Bazley's bounds for two anyons with statistics parameter 2/5 in a trap, with inverse-quartic repulsion

Two anyons in a plane gain the phase exp(iπα), α = 2/5, on exchange, and their wavefunction vanishes at contact. They have H = ½(p₁² + p₂² + r₁² + r₂²) + V in oscillator units, with V = 8/r⁴ at distance r. E is the second level with relative angular momentum −2 + α and an unexcited centre of mass.

Bounds are rounded outwards (lower ones down, upper ones up). Gaps and other percentages come from the printed numbers.

Write the state as f(r) times the free r^(8/5) exp(−r²/4). On f, H = 18/5 + K + V, and means ⟨…⟩ have the weight r^(21/5) exp(−r²/2). Here Krᵏ = k rᵏ − k(k + 16/5) rᵏ⁻², so Kr² = −52/5 + 2r². ⟨Krᵏ⟩ = 0 gives ⟨r⁻⁴⟩ = 25/96, ⟨r⁻²⟩ = 5/16, ⟨r²⟩ = 26/5, ⟨r⁴⟩ = 936/25, ⟨r⁶⟩ = 43056/125 and ⟨r⁸⟩ = 2411136/625.

K has eigenfunctions f₀ = 1 and f₁ = 1 − (5/26)r², at 0 and 2, and ⟨f₁²⟩ = ⟨1 − (5/13)r² + (25/676)r⁴⟩ = 1 − 2 + 18/13 = 5/13. If P projects on the first n, Schwarz's inequality gives Bazley's V ≥ P(PV⁻¹P)⁻¹P. K plus this smaller operator is an n × n matrix with all other levels untouched, so its levels are lower bounds. V⁻¹ = r⁴/8 needs
⟨f₀|r⁴|f₀⟩ = ⟨r⁴⟩ = 936/25
⟨f₀|r⁴|f₁⟩ = ⟨r⁴ − (5/26)r⁶⟩ = 936/25 − 1656/25 = −144/5
⟨f₁|r⁴|f₁⟩ = ⟨r⁴ − (5/13)r⁶ + (25/676)r⁸⟩ = 936/25 − 3312/25 + 46368/325 = 3096/65.
Normalized, V⁻¹ ≈ [[4.680, −5.805], [−5.805, 15.48]], which is inverted before rounding.
For n = 2, inverting and adding K gives [[0.399, 0.150], [0.150, 2.121]], with second eigenvalue 1.26 + √(0.861² + 0.150²) ≈ 2.134 < 4, so E − 18/5 ≥ 2.133.

From above, ⟨1/r⁴ − (5/26)/r²⟩ = 25/96 − 25/416 = 125/624 and ⟨1/r⁴ − (5/13)/r² + 25/676⟩ = 25/96 − 25/208 + 25/676 = 2875/16224 give the Ritz matrix [[2.0833, 2.5841], [2.5841, 5.6859]], with second eigenvalue 3.8846 + √(1.8013² + 2.5841²) ≈ 7.035. Here are the bounds on E − 18/5, with gaps relative to V's shift of this level, about 0.799.
n | lower | upper | gap
2 | 2.133 | 7.035 | 614%
3 | 2.336 | 2.949 | 77%
4 | 2.515 | 2.851 | 42%
8 | 2.766 | 2.803 | 4.6%
16 | 2.7984 | 2.8018 | 0.43%
32 | 2.79903 | 2.79972 | 0.086%
The last step divides the gap by 0.43/0.086 ≈ 5.0, and 56% of the rest is the lower bound's, measured from the middle of the final enclosure. Inner projections and Rayleigh–Ritz on 24 powers of r, odd ones included (0.29 s), give 2.7994177 ≤ E − 18/5 ≤ 2.7994188. Altogether 6.3994177 ≤ E ≤ 6.3994188.